A one-dimensional complex ABC with contact forces

The real line holds one particle A of mass 1 and charge −1, one particle B of mass 5 and charge −1 and one particle C of mass 3 and charge 2. H = Σpᵢ²/2mᵢ + Σgᵢⱼδ(xᵢ − xⱼ) over three pairs (ħ = 1), with the charges' products g(AB) = 1, g(AC) = −2 and g(BC) = −2. Is ABC stable, and where is the bottom E of its spectrum?

Decimal bounds, including those on the margin of stability, are rounded outwards (lower ones down, upper ones up). Percentages come from the printed bounds.

A pair of reduced mass μ has the cusp exp(−κ|x|), with κ = −μg: κ(AB) = −1 × 5/6 = −5/6, κ(AC) = 2 × 3/4 = 3/2 and κ(BC) = 2 × 15/8 = 15/4. So AC is bound at −½ × 3/2 × 2 = −3/2 and BC is bound at −½ × 15/4 × 2 = −15/4.

Hall–Post: the internal kinetic energy is the sum of the pairs' relative ones with weights (mᵢ + mⱼ)/9, and each weight divides that pair's energy. Dropping the AB repulsion leaves E ≥ −(3/2)/(4/9) − (15/4)/(8/9) = −243/32 ≥ −7.5938.

Barta: E is at least the least Hψ/ψ of any positive ψ. The product ψ of the three cusps cancels every δ, and decays in each gap at the rate a = Σκ of the pairs spanning it. With vᵢ = −∂ᵢ ln ψ/mᵢ, the three orderings up to reflection have
ordering | a | v | Hψ/ψ = −Σ½mv² | probability
ABC | 2/3, 21/4 | −2/3, −11/12, 7/4 | −2/9 − 605/288 − 147/32 = −83/12 | 35/106
ACB | 2/3, 35/12 | −2/3, −3/4, 7/12 | −2/9 − 27/32 − 245/288 = −23/12 | 63/106
BAC | 35/12, 21/4 | −7/12, −7/3, 7/4 | −245/288 − 49/18 − 147/32 = −49/6 | 4/53
The least value, in BAC, proves E ≥ −49/6 ≥ −8.1667. The probabilities go as 1/Πa, and averaging gives E ≤ −2569/636 ≤ −4.0393.

The v need not be a gradient. Squaring ∂ᵢ + mᵢvᵢ proves E ≥ −max Σ½mv² whenever the separation speeds of two neighbours, before and after their exchange, add up to at least −2g: −2 for AB, 4 for AC and 4 for BC. The optimum rounds to this, with v reversed and negated in mirror images.
ordering | v | Σ½mv²
ABC | −0.61, −0.74, 1.43 | 4.6224
ACB | −1.6, −0.94, 0.89 | 4.58565
BAC | −0.28, −2.15, 1.19 | 4.6314
In ABC, for instance, AB has −0.13 − 1.87 = −2 with BAC and BC has 2.17 + 1.83 = 4 with ACB. Hence E ≥ −4.6314.

For an upper bound, let the rate in a gap depend freely on the two groups that it separates: a = 1 for A–BC, 3.6 for B–AC and 4.8 for C–AB.
ordering | probability | v | Σ½mv² | contacts Σga
ABC | 0.3830 | −1, −0.76, 1.6 | 5.784 | 1 − 9.6 = −8.6
ACB | 0.5106 | −1, −13/15, 0.72 | 2.923 | −2 − 7.2 = −9.2
BAC | 0.1064 | −0.72, −1.2, 1.6 | 5.856 | 3.6 − 9.6 = −6
The unrounded entries give E ≤ −4.2992, and sums of 3, 8 and 24 such functions give −4.3472, −4.3905 and −4.3980 (0.52 s).

Against E ≤ −4.3980, relative gaps are 73% for Hall–Post, 86% for Barta and 4.8% for the unrounded v, whose bound is −4.6093 (6 ms). Dropping the AB repulsion lowers that to −5.435. Uncertified, the optimum's multipliers (and the trial state) give probability 0.402 (0.472) to ACB, 0.416 (0.410) to ABC and 0.182 (0.118) to BAC, while ⟨δ⟩ is 0.51 (0.72) for AB, 1.29 (1.11) for AC and 3.57 (3.65) for BC.

Thresholds are −15/4 for A + BC, −3/2 for B + AC and 0 for C + AB. So ABC is stable, by at least 0.6480 and at most 0.8593, against A + BC.